LiH₃⁵⁺ as a kite: a lower bound from the local energy of a combination of Slater functions

An electron moves around these fixed nuclei, with positions (x, y, z) in bohr:
  1: charge 3 at (0.112, 0, 0)
  2: charge 1 at (−1.328, 0, 0)
  3: charge 1 at (−0.848, 0.48, 0)
  4: charge 1 at (−0.848, −0.48, 0)
E is the ground-state energy. In atomic units, without the constant repulsion between the nuclei, H = −∇²/2 + V, where V is the sum over the nuclei of −(charge)/(distance from the nucleus). Write Δ for ∇².
A variational calculation with many Gaussians gives E ≈ −7.198 (computed). The task is to prove a lower bound without a basis set.

Terms that are alike share a coefficient, and are written as sums:
  Σ is over all the nuclei
  Σ_A is over nucleus 1
  Σ_B is over nucleus 2
  Σ_C is over nuclei 3 and 4
  Σ_K is over the pairs (2, 3) and (2, 4), 0.68 apart
  Σ_L is over the pair (3, 4), 0.96 apart
  Σ_M is over the pairs (1, 3) and (1, 4), 1.1 apart
  Σ_N is over the pair (1, 2), 1.4 apart
  Σ_T is over the triple (2, 3, 4)
Inside a sum, a, b and d are the electron's distances from the first, second and third nucleus. So |∇a| = 1 and Δa = 2/a, and c = ∇a·∇b is the cosine of the angle between the directions to the two nuclei. Also r² = x² + y² + z².

For a positive function P, which may have cusps but no kink across a surface, the local energy of φ = P is
  W = Hφ/φ = V − ΔP/(2P).
For any state ψ, integration by parts gives ⟨ψ|H − W|ψ⟩ = ∫|∇ψ − ψ∇φ/φ|²/2 ≥ 0, so E ≥ inf W (Barta's inequality). If P is a linear combination of fixed functions, W ≥ a given bound is one linear constraint on the coefficients for each point, so the best bound comes from linear programs, and needs no integrals. Only a few constraints are active. Adding a multiple of f to P changes W at the rate ((V − W)f − Δf/2)/P. The sum of these rates, weighted by the active constraints' Lagrange multipliers, is the rate at which the best bound starts to change, so it gives the coefficient's sign. The exception is an f that outgrows P far away, as a negative coefficient would then make P negative. Limits are for ε → 0⁺. Where W diverges, the constraint is that its leading coefficient is not negative, and the rates are those of that coefficient. The rates use the printed coefficients. Multipliers and optimized values are only computed. The multipliers add up to 1, apart from those where W diverges, and negligible ones are left out. “Proved” means that P > 0 and W ≥ the bound were verified for all configurations by interval arithmetic on boxes, with 1/r as a coordinate far away, and with each pole bounded through its coefficient. Proved bounds are rounded down, and the gaps and their percentages come from the bounds and E as printed.

Far away, W tends to −k²/2 if P falls off as exp(−kr), so the bound can only approach E if k ≤ √(−2E) ≈ 3.79. Start with equal orbitals on all the nuclei, P = Σ(exp(−3.5a)). At a nucleus, W has a pole with coefficient 3.5/P minus the charge. For one nucleus of each kind:
  nucleus 1: P ≈ 1.053, coefficient 0.324
  nucleus 2: P ≈ 1.192, coefficient 1.936
  nucleus 3: P ≈ 1.151, coefficient 2.041
No pole is negative, and E ≥ −10.4 is proved, which leaves a gap of 3.2 to the computed E. W is lowest at (−0.34, 0, 0), 0.45 from nucleus 1, which is constraint (1).

Each new term comes from a scan of simple ones, with exponents and constants sized from the variational calculation. Every candidate in turn is added, with all the coefficients roughly optimized, and is set aside if that fails or makes them very large. One of the rest is picked by how close its bound comes to the computed E, with a penalty for a long formula. The other candidates shown are sampled afterwards, favouring those that gain, but leaving out any that beat it or nearly tie. Pairs of the candidates shown are tried too, though some may be skipped. A pair is kept only if it looks clearly better than those tried that include the term picked and have no tiny coefficient. The search also tries dropping a term that it added earlier. These tries are reported only when they are adopted.

Round 1. About 140 candidates are tried for a term βf, including these:
  f = Σ_N(exp(−2.8a − 0.7b)), Δf = Σ_N((−5.6/a − 1.4/b + 0.49(17 + 8c)) exp(−2.8a − 0.7b)).
  f = Σ_K(exp(−1.75a − 1.75b)), Δf = Σ_K((−3.5/a − 3.5/b + 6.125(1 + c)) exp(−1.75a − 1.75b)).
  f = Σ_K(exp(−3.5a − 1.75b)), Δf = Σ_K((−7/a − 3.5/b + 3.0625(5 + 4c)) exp(−3.5a − 1.75b)).
  f = Σ_A(exp(−6a)), Δf = Σ_A((36 − 12/a) exp(−6a)).
  f = Σ_N(exp(−1.75a − 1.75b)/(a + b)), Δf = Σ_N((−3.5/(a(a + b)) − 3.5/(b(a + b)) + 6.125(1 + c)/(a + b) − 2/(a(a + b)²) − 2/(b(a + b)²) + 7(1 + c)/(a + b)² + 4(1 + c)/(a + b)³) exp(−1.75a − 1.75b)).
With all the coefficients optimized again:
  f | rate at (1) | best β | bound
  Σ_N(exp(−2.8a − 0.7b)) | 1.6 | 4.6 | −8.2
  Σ_K(exp(−1.75a − 1.75b)) | −0.29 | −0.55 | −10.3
  Σ_K(exp(−3.5a − 1.75b)) | −0.28 | −0.81 | −10.1
  Σ_A(exp(−6a)) | −0.79 | −0.11 | −10.3
  Σ_N(exp(−1.75a − 1.75b)/(a + b)) | 1.1 | 5.4 | −8.7
Keep Σ_N(exp(−2.8a − 0.7b)), so that P = Σ(exp(−3.5a)) + β Σ_N(exp(−2.8a − 0.7b)).
With β = 4.6, E ≥ −8.25 is proved, which leaves a gap of 1.1.
At the optimum, the active constraints are:
  (1) (−0.69, 0, 0), 0.51 from nuclei 3 and 4: multiplier 0.89
  (2) (0.14, 0, 0), 0.028 from nucleus 1: multiplier 0.11

Round 2. About 140 candidates are tried for a term γf, including these:
  f = Σ_M((b − a) exp(−3.5b)), Δf = Σ_M((−2/a + 2/b − 14 + 7a/b − 12.25a + 12.25b + 7c) exp(−3.5b)).
  f = Σ_N(ab exp(−1.75a − 1.75b)), Δf = Σ_N((2a/b + 2b/a − 3.5a(2 + c) − 3.5b(2 + c) + 2c + 6.125ab(1 + c)) exp(−1.75a − 1.75b)). It outgrows P far away, so γ ≥ 0.
  f = Σ_L((a + b) exp(−1.75a − 1.75b)), Δf = Σ_L((2/a − 3.5(a + b)/a + 2/b − 3.5(a + b)/b − 7(1 + c) + 6.125(1 + c)(a + b)) exp(−1.75a − 1.75b)). It outgrows P far away, so γ ≥ 0.
  f = Σ_K(exp(−0.7a − 2.8b)), Δf = Σ_K((−1.4/a − 5.6/b + 0.49(17 + 8c)) exp(−0.7a − 2.8b)).
  f = Σ_M((a − b) exp(−3.5a)), Δf = Σ_M((2/a − 2/b − 14 + 7b/a + 12.25a − 12.25b + 7c) exp(−3.5a)).
  f = Σ_C(a exp(−10a)), Δf = Σ_C((2/a − 40 + 100a) exp(−10a)).
  f = x² exp(−3.5√(0.5 + r²))/(0.5 + r²), Δf = (2/(0.5 + r²) − 24.5x²/((0.5 + r²)√(0.5 + r²)) − 14x²/(0.5 + r²)² + 12.25r²x²/(0.5 + r²)² + 17.5r²x²/((0.5 + r²)²√(0.5 + r²)) + 8r²x²/(0.5 + r²)³) exp(−3.5√(0.5 + r²)).
With all the coefficients optimized again:
  f | rates at (1), (2) | weighted sum | best γ | bound
  Σ_M((b − a) exp(−3.5b)) | 1.6, −1.3 | 1.3 | 0.56 | −7.72
  Σ_N(ab exp(−1.75a − 1.75b)) | 0.092, −1.5 | −0.083 | no gain (meaning under about 1% of what is left to gain)
  Σ_L((a + b) exp(−1.75a − 1.75b)) | 0.43, −1.9 | 0.17 | 0.63 | −8.17
  Σ_K(exp(−0.7a − 2.8b)) | 0.32, −1.4 | 0.13 | no gain
  Σ_M((a − b) exp(−3.5a)) | 0.66, −39 | −3.7 | −0.51 | −7.79
  Σ_C(a exp(−10a)) | −0.12, −0.0020 | −0.11 | −4.7 | −7.88
  x² exp(−3.5√(0.5 + r²))/(0.5 + r²) | 0.13, −0.15 | 0.099 | 2.5 | −8.04
Keep Σ_M((b − a) exp(−3.5b)), so that P = Σ(exp(−3.5a)) + β Σ_N(exp(−2.8a − 0.7b)) + γ Σ_M((b − a) exp(−3.5b)).
With γ = 0.56 and β = 2.1, E ≥ −7.73 is proved, which leaves a gap of 0.53.
At the optimum, the active constraints are:
  (1) (0.06, 0.39, 0), 0.39 from nucleus 1: multiplier 0.587
  (2) (0.34, 0, 0), 0.23 from nucleus 1: multiplier 0.41
  (3) (−1.11, 0.55, 0), 0.27 from nucleus 3: multiplier 0.003

Round 3. So far k = 3.5. Try other values in P = Σ(exp(−ka)) + β Σ_N(exp(−0.8ka − 0.2kb)) + γ Σ_M((b − a) exp(−kb)), optimizing the coefficients for each:
  k = 2.7: −18.27
  k = 3: −12.89
  k = 3.3: −8.95
  k = 3.5: −7.72
  k = 3.7: −7.94
So k stays at 3.5.

Round 4. About 140 candidates are tried for a term δf, including these:
  f = Σ_K(ab exp(−1.75a − 1.75b)), Δf = Σ_K((2a/b + 2b/a − 3.5a(2 + c) − 3.5b(2 + c) + 2c + 6.125ab(1 + c)) exp(−1.75a − 1.75b)). It outgrows P far away, so δ ≥ 0.
  f = Σ_C(exp(−3.5a)), Δf = Σ_C((12.25 − 7/a) exp(−3.5a)).
  f = Σ_N(b² exp(−3.5a)), Δf = Σ_N((6 − 7b²/a + 12.25b² − 14bc) exp(−3.5a)). It outgrows P far away, so δ ≥ 0.
  f = Σ_K((a² − b²) exp(−6a)), Δf = Σ_K((−36a + 12b²/a + 36a² − 36b² + 24bc) exp(−6a)).
  f = Σ_L(exp(−1.75a − 1.75b)/(a + b)), Δf = Σ_L((−3.5/(a(a + b)) − 3.5/(b(a + b)) + 6.125(1 + c)/(a + b) − 2/(a(a + b)²) − 2/(b(a + b)²) + 7(1 + c)/(a + b)² + 4(1 + c)/(a + b)³) exp(−1.75a − 1.75b)).
  f = Σ_L((a + b) exp(−1.75a − 1.75b)). It outgrows P far away, so δ ≥ 0.
With all the coefficients optimized again:
  f | rates at (1), (2), (3) | weighted sum | best δ | bound
  Σ_K(ab exp(−1.75a − 1.75b)) | −0.12, −0.23, −0.0078 | −0.16 | no gain
  Σ_C(exp(−3.5a)) | −0.46, −0.30, 6.4 | −0.37 | −0.26 | −7.66
  Σ_N(b² exp(−3.5a)) | −0.42, 7.1, −0.12 | 2.7 | 0.22 | −7.53
  Σ_K((a² − b²) exp(−6a)) | −0.0052, −0.0021, 0.72 | −0.0018 | no gain
  Σ_L(exp(−1.75a − 1.75b)/(a + b)) | −0.12, −0.065, 0.12 | −0.097 | −0.097 | −7.71
  Σ_L((a + b) exp(−1.75a − 1.75b)) | −0.20, −0.29, 1.2 | −0.23 | no gain
Keep Σ_N(b² exp(−3.5a)), so that P = Σ(exp(−3.5a)) + β Σ_N(exp(−2.8a − 0.7b)) + γ Σ_M((b − a) exp(−3.5b)) + δ Σ_N(b² exp(−3.5a)).
With δ = 0.2, γ = 0.5 and β = 6, E ≥ −7.54 is proved, which leaves a gap of 0.34.
At the optimum, the active constraints are:
  (1) (−0.84, 0, 0.39), 0.62 from nuclei 2, 3 and 4: multiplier 0.81
  (2) (−1.15, 0.54, 0), 0.31 from nucleus 3: multiplier 0.13
  (3) (0.2, 0, 0), 0.088 from nucleus 1: multiplier 0.06

Round 5. About 140 candidates are tried for a term ηf, including these:
  f = Σ_B(a exp(−10a)), Δf = Σ_B((2/a − 40 + 100a) exp(−10a)).
  f = Σ_T((a + b + d) exp(−1.2a − 1.2b − 1.2d)).
  f = Σ_L((a − b) exp(−3.5a) + (b − a) exp(−3.5b)), Δf = Σ_L((2/a − 2/b − 14 + 7b/a + 12.25a − 12.25b + 7c) exp(−3.5a) + (−2/a + 2/b − 14 + 7a/b − 12.25a + 12.25b + 7c) exp(−3.5b)).
  f = Σ_B(exp(−3.5a)/(1 + a)), Δf = Σ_B((−7/(a(1 + a)) + 12.25/(1 + a) − 2/(a(1 + a)²) + 7/(1 + a)² + 2/(1 + a)³) exp(−3.5a)).
  f = Σ_M(exp(−1.75a − 3.5b)), Δf = Σ_M((−3.5/a − 7/b + 3.0625(5 + 4c)) exp(−1.75a − 3.5b)).
  f = Σ_A(a³ exp(−3.5a)), Δf = Σ_A((12a − 28a² + 12.25a³) exp(−3.5a)). It outgrows P far away, so η ≥ 0.
  f = Σ_N(ab exp(−1.75a − 1.75b)).
With all the coefficients optimized again:
  f | rates at (1), (2), (3) | weighted sum | best η | bound
  Σ_B(a exp(−10a)) | −0.046, −0.087, −0.0000085 | −0.049 | −5.3 | −7.45
  Σ_T((a + b + d) exp(−1.2a − 1.2b − 1.2d)) | 0.98, 1.3, −0.42 | 0.94 | 0.17 | −7.48
  Σ_L((a − b) exp(−3.5a) + (b − a) exp(−3.5b)) | 1.8, −3.2, 0.016 | 1.0 | 0.073 | −7.47
  Σ_B(exp(−3.5a)/(1 + a)) | −0.29, −0.44, −0.023 | −0.29 | −0.66 | −7.44
  Σ_M(exp(−1.75a − 3.5b)) | −0.13, −0.16, −0.21 | −0.14 | −0.27 | −7.50
  Σ_A(a³ exp(−3.5a)) | 0.087, 0.014, −0.12 | 0.065 | 0.22 | −7.52
  Σ_N(ab exp(−1.75a − 1.75b)) | 0.15, 0.090, −0.32 | 0.11 | 0.28 | −7.51
Keep Σ_B(exp(−3.5a)/(1 + a)), so that P = Σ(exp(−3.5a)) + β Σ_N(exp(−2.8a − 0.7b)) + γ Σ_M((b − a) exp(−3.5b)) + δ Σ_N(b² exp(−3.5a)) + η Σ_B(exp(−3.5a)/(1 + a)).
With η = −0.66, δ = 0.5, γ = 0.48 and β = 10.7, E ≥ −7.45 is proved, which leaves a gap of 0.25.

In all, P = Σ(exp(−3.5a)) + 10.7 Σ_N(exp(−2.8a − 0.7b)) + 0.48 Σ_M((b − a) exp(−3.5b)) + 0.5 Σ_N(b² exp(−3.5a)) − 0.66 Σ_B(exp(−3.5a)/(1 + a))
gives E ≥ −7.45. The gap is 3.5% of the binding energy, −E.